Ising frustrated two-leg ladder, with J₁, J₂, J₃, J₄ and h

Each cell of an infinite frustrated two-leg ladder has spins a and b, each ±1. A prime marks a spin of the previous cell. The energy is the sum over cells of w = J₁ab + J₂(aa′ + bb′) + J₃(ab′ + ba′) + J₄(aba′ + abb′ + aa′b′ + ba′b′) − h(a + b). Bound the least energy per cell, E₀, over all sequences, for (J₁, J₂, J₃, J₄, h) = (2, 1, 2, 1, 6), (−6, 5, −5, 5, 5) and (5, 1, 5, 3, 6).

Write a cell (a, b) as U = ++, X = +−, Y = −+ or D = −−. A sequence is a walk v → v′ on 4 states, the last cell, and w(x) is the cost of appending x. For any function u, u(v′) − u(v) telescopes, so E₀ ≥ min [w + u(v′) − u(v)] over all steps. Any cycle's mean cost is an upper bound, and the best u reaches the minimum mean cycle.

For (2, 1, 2, 1, 6), no step is cheaper than appending U to D, so E₀ ≥ 2 − 2 − 4 − 12 = −16. Howard's policy iteration chooses one step p from each state, at first the cheapest. It keeps the best cycle, reroutes the states that miss it, and solves u(v) = w − (cycle mean) + u(v′) along p. The next round takes the steps of least w + u(v′). The table gives each round's p, after rerouting, and its u.

v | w(U) | w(X) | w(Y) | w(D) | p₁ | u₁
U | 0 | −4 | −4 | 8 | X | 0
X | −12 | −4 | 0 | 16 | U | −4
Y | −12 | 0 | −4 | 16 | U | −4
D | −16 | 0 | 0 | 16 | U | −8

Round 1: repeating (XU) gives E₀ ≤ −8. Take u = u₁. Then no excess Δ = w + u(v′) − u(v) + 8 is negative:

v | u | Δ(U) | Δ(X) | Δ(Y) | Δ(D)
U | 0 | 8 | 0 | 0 | 8
X | −4 | 0 | 4 | 8 | 20
Y | −4 | 0 | 8 | 4 | 20
D | −8 | 0 | 12 | 12 | 24

Δ vanishes along X → U → X, which repeats (UX), so E₀ = −2J₄ − h = −8. Other cycles, such as (UY), have no excess either. In all, 4 steps on 3 states lie on such cycles. The largest eigenvalue of their adjacency matrix is the root 1.4142 of x² − 2, whose logarithm, 0.347, is the residual entropy per cell. Now vary h ≥ 0 alone. As E₀ is concave, certificates at the crossings and limits (not shown) prove the whole table.

a ground state | E₀ | range
(X) | −4 | 0 ≤ h ≤ 2
(UX) | −2 − h | 2 ≤ h ≤ 14
(U) | 12 − 2h | h ≥ 14

For (−6, 5, −5, 5, 5), no step is cheaper than appending U to X, so E₀ ≥ −6 − 10 − 10 = −26.

v | w(U) | w(X) | w(Y) | w(D) | p₁ | u₁ | p₂ | u₂
U | 4 | −4 | −4 | 4 | X | 0 | D | 20
X | −26 | 26 | −14 | 14 | U | −11 | U | 10
Y | −26 | −14 | 26 | 14 | U | −11 | U | 10
D | −16 | 16 | 16 | −16 | U | −1 | D | 0

Gaps are relative to the full range of the energy per cell, from the minimum to the maximum mean cycle, 42.
Round 1: repeating (XU) gives E₀ ≤ −15. The worst step, D → D, gives E₀ ≥ −16 − 1 + 1 = −16, a gap of 2.4%.
Round 2: repeating (D) gives E₀ ≤ −16. Take u = u₂. Then no excess Δ = w + u(v′) − u(v) + 16 is negative:

v | u | Δ(U) | Δ(X) | Δ(Y) | Δ(D)
U | 20 | 20 | 2 | 2 | 0
X | 10 | 0 | 42 | 2 | 20
Y | 10 | 0 | 2 | 42 | 20
D | 0 | 20 | 42 | 42 | 0

Δ vanishes along D → D, which repeats (D), so E₀ = J₁ + 2J₂ + 2J₃ − 4J₄ + 2h = −16. No other cycle ties. A cheapest fault, …(D) UD (D)…, pays 20 on D → U. Now vary h ≥ 0 alone.

a ground state | E₀ | range
(D) | 2h − 26 | 0 ≤ h ≤ 16/3
(UX) | −10 − h | 16/3 ≤ h ≤ 24
(U) | 14 − 2h | h ≥ 24

For (5, 1, 5, 3, 6), no step is cheaper than appending U to D, so E₀ ≥ 5 − 2 − 10 − 12 = −19.

v | w(U) | w(X) | w(Y) | w(D) | p₁ | u₁ | p₂ | u₂
U | 17 | −11 | −11 | 5 | X | 0 | X | 2
X | −13 | −13 | 3 | 23 | U | −1 | X | 0
Y | −13 | 3 | −13 | 23 | U | −1 | U | 2
D | −19 | 1 | 1 | 17 | U | −7 | U | −4

Gaps are relative to the full range, 30.
Round 1: repeating (XU) gives E₀ ≤ −12. A worst step, X → X, gives E₀ ≥ −13 − 1 + 1 = −13, a gap of 3.3%.
Round 2: repeating (X) gives E₀ ≤ −13. Take u = u₂. Then no excess Δ = w + u(v′) − u(v) + 13 is negative:

v | u | Δ(U) | Δ(X) | Δ(Y) | Δ(D)
U | 2 | 30 | 0 | 2 | 12
X | 0 | 2 | 0 | 18 | 32
Y | 2 | 0 | 14 | 0 | 30
D | −4 | 0 | 18 | 20 | 30

Δ vanishes along X → X, which repeats (X), so E₀ = 2J₂ − J₁ − 2J₃ = −13. The only other such cycle, (Y), shares no state with it, so there is no residual entropy. Now vary J₄ alone.

a ground state | E₀ | range
(U) | 5 + 4J₄ | J₄ ≤ −9/2
(X) | −13 | −9/2 ≤ J₄ ≤ 7/2
(UX) | −6 − 2J₄ | 7/2 ≤ J₄ ≤ 35/2
(D) | 29 − 4J₄ | J₄ ≥ 35/2